A stack of three layers of electrons

Fermions with the Coulomb interaction fill parallel planes, each with density 1/(πr_s²) and a neutralizing background in that plane, with no tunnelling. In Hartree units, we bound the ground-state energy per particle, ε, for d = 15, 30 and 80.

Layer | Height z | Charge | r_s | Flavours | Principal masses
1 | 0 | −1 | 30 | 2 | 0.5, 1
2 | d | −1 | 30 | 1 | 2
3 | 2d | −1 | 50 | 2 | 5, 10

Bounds on ε are rounded outwards (lower ones down, upper ones up). Gaps and the trial's gain come from the printed numbers.

A layer with ν flavours has kinetic energy at least t = 1/(ν m r_s²), and its Fermi sea has the exchange energy −8/(3π√ν r_s), with m the masses' geometric mean and exchange reduced by the ellipse. From above, each layer is independently a sea, a polarized sea or a crystal (a polarized determinant of Gaussians on a triangular lattice). Let x be its share of the particles.

Layer | Share x | t | Exchange | Best state | Kinetic | Potential
1 | 25/59 | 0.000786 | −0.0199 | crystal | 0.00394 | −0.03377
2 | 25/59 | 0.000556 | −0.0283 | crystal | 0.00212 | −0.03502
3 | 9/59 | 0.0000283 | −0.0119 | crystal | 0.000519 | −0.02165
So Σxt = 0.000573 and ε ≤ −0.0298.

From below (Onsager, Lieb–Narnhofer), smear each charge of layer i, and its background, over a ball of radius Rᵢ, and let zᵢⱼ be the layers' distances. By Newton's theorem that can only lower repulsion. The smeared energy is positive, once the self-energies 3x/(5R) are added. A sheet's potential is −2πn|z|, so unsmearing the backgrounds costs xᵢ⟨|zᵢⱼ + h − h′| − zᵢⱼ⟩/r_s,j² for each ordered pair of layers, h and h′ being heights in their balls. Within a layer that's 18xR/(35r_s²). For hollow shells 3/5 and 18/35 become 1/2 and 2/3.

d = 15 | 1 | 2 | 3
R | 25 | 24 | 29
R/r_s | 0.83 | 0.80 | 0.58
self-energy | 0.010169 | 0.010593 | 0.003156
own background | 0.006053 | 0.005811 | 0.000910
The overlap 1–2 (25 + 24 > 15) costs 0.002599, 2–3 (24 + 29 > 15) costs 0.001179 and 1–3 (25 + 29 > 30) costs 0.000139. So ε ≥ 0.000573 − 0.023918 − 0.012774 − 0.003917, which certifies −0.0401.

d = 30 | 1 | 2 | 3
R | 29 | 28 | 37
R/r_s | 0.97 | 0.93 | 0.74
self-energy | 0.008767 | 0.009080 | 0.002474
own background | 0.007022 | 0.006780 | 0.001161
The overlap 1–2 (29 + 28 > 30) costs 0.000542 and 2–3 (28 + 37 > 30) costs 0.000412. The remaining overlap 1–3 costs less than 0.000001. So ε ≥ 0.000573 − 0.020321 − 0.014963 − 0.000955, which certifies −0.0357.

d = 80 | 1 | 2 | 3
R | 32 | 32 | 54
R/r_s | 1.1 | 1.1 | 1.1
self-energy | 0.007945 | 0.007945 | 0.001695
own background | 0.007748 | 0.007748 | 0.001695
The overlap 2–3 costs less than 0.000001. So ε ≥ 0.000573 − 0.017585 − 0.017191 − 0.000001, which certifies −0.0343.

ε ≥ | d = 15 | d = 30 | d = 80
equal shells | −0.0421 (R = 19.8) | −0.0374 (R = 23) | −0.0360 (R = 27)
unequal shells | −0.0420 | −0.0372 | −0.0356
unequal balls | −0.0401 | −0.0357 | −0.0343
best gap/0.0304, the trial's gain over Σxt | 34% | 19% | 15%